Delsarte–Yudin bounds for 14 particles on the sphere S² with the flat-topped repulsion exp(−(r/0.8)³)

N = 14 classical particles lie on the unit sphere in ℝ³, and r is the chord between two. The energy E sums exp(−(r/0.8)³) over all 91 pairs, and E₀ is its minimum. Particles may coincide.

Bounds are rounded outwards (lower ones down, upper ones up). Gaps and the slack on the trial come from the printed bounds.

Write exp(−(r/0.8)³) as f(t), with t = x·y = 1 − r²/2. The zonal polynomials of S² are P₁ = t, P₂ = (3t² − 1)/2, P₃ = (5t³ − 3t)/2, P₄ = (35t⁴ − 30t² + 3)/8, P₅ = (63t⁵ − 70t³ + 15t)/8, … By the addition theorem, each structure factor S_k = 1 + (1/7) Σ_pairs P_k(t) is a sum of squares. For h = Σ c_k P_k,
E = 98 c₀ − 7 h(1) + Σ_pairs (f − h) + 7 Σ_(k≥1) c_k S_k,
so E₀ ≥ 98 c₀ − 7 h(1) if h ≤ f and c₁, c₂, … ≥ 0. Numerically f = 0.144 + 0.342 P₁ + 0.347 P₂ + 0.212 P₃ + 0.0626 P₄ − 0.0221 P₅ − 0.0400 P₆ − 0.0268 P₇ + … The negative P₅ term rules out h = f.

Linear programs find h, and interval arithmetic proves h ≤ f. The dual optimum (uncertified) gives a particle w partners at each contact point t, and its first negative S_k shows the least degree worth trying next.
degree | t (w) with w ≥ 0.01 | f(t) | lower bound | next S_k ≤ −0.002 (k ≤ 30) | seconds
1 | −0.077 (13) | 0.002 | 0.18 | S₂ = −5.4 | 0.06
2 | −1 (3.2), 0.222 (9.8) | 2×10⁻⁷, 0.023 | 1.55 | S₃ = −5.2 | 0.08
3 | −0.626 (6.2), 0.426 (6.8) | 1×10⁻⁵, 0.091 | 4.29 | S₄ = −2.7 | 0.06
4 | −1 (1.1), −0.469 (5.7), 0.426 (6), 1 (0.23) | 2×10⁻⁷, 5×10⁻⁵, 0.091, 1 | 5.377 | S₇ = −0.46 | 0.07
7 | −0.994 (1.2), −0.454 (5.7), 0.438 (5.9), 1 (0.19) | 2×10⁻⁷, 6×10⁻⁵, 0.098, 1 | 5.384 | S₈ = −0.23 | 0.07
9 | −1 (1.2), −0.447 (5.8), 0.447 (5.8), 1 (0.17) | 2×10⁻⁷, 7×10⁻⁵, 0.103, 1 | 5.386 | – | 0.1

The best of 300 descents has, numerically, the point group D6d, 2 kinds of site (12 + 2) and the Delaunay coordinations 5 (×12), 6 (×2). Its pairs lie at t = −1 (×1), −0.894 (×12), −0.584 (×6), −0.456 (×12), −0.208 (×12), −0.188 (×12), 0.456 (×12), 0.478 (×12), 0.604 (×12), where f = 1.637×10⁻⁷, 5.585×10⁻⁷, 1.643×10⁻⁵, 6.101×10⁻⁵, 0.0006535, 0.0007807, 0.1089, 0.1246, 0.2523 (at the unrounded t). Its S_k start 0, 0.0048, 0, 0.024, 0, 2.5, 3.1. Its verified energy gives 5.386 ≤ E₀ ≤ 5.849. Relative to the upper bound, the gap is 97% at degree 1, 73% at 2, 27% at 3, 8.1% at 4, 8.0% at 7 and 7.9% at 9.

A short certificate is exactly
h = 0.1259 + 0.308 P₁ + 0.313 P₂ + 0.192 P₃ + 0.061 P₄,
with h ≤ f proved on 19 subintervals. It has h(1) = 0.9999 against f(1) = 1, so E₀ ≥ 5.338. Its slack on the trial is 0.511. From unrounded values, the S_k supply 4.1% of that, including S₂ (2.1%). The table shares out the rest, assigning the trial's pairs to the nearest local minimum of f − h.
t | P₁, P₂, P₃, P₄ | f | h | pairs | share of slack
−1 | −1, 1, −1, 1 | 2×10⁻⁷ | −0.0001 | 13 | 13.4%
−0.467 | −0.467, −0.173, 0.446, −0.235 | 0.0001 | −0.0008 | 42 | 33.7%
0.427 | 0.427, −0.227, −0.446, −0.163 | 0.0911 | 0.0910 | 36 | 48.8%
1 | 1, 1, 1, 1 | 1.0000 | 0.9999 | 0 | 0%

The same h gives E₀ ≥ 0.06295N² − 0.49995N for every N.
N | lower | trial's sites × occupancy | upper
12 | 3.0654 | 12×1 | 3.1000
13 | 4.139 | 13×1 | 4.476
14 | 5.338 | 14×1 | 5.849
15 | 6.664 | 1×2 + 13×1 | 7.379
16 | 8.116 | 4×2 + 8×1 | 8.953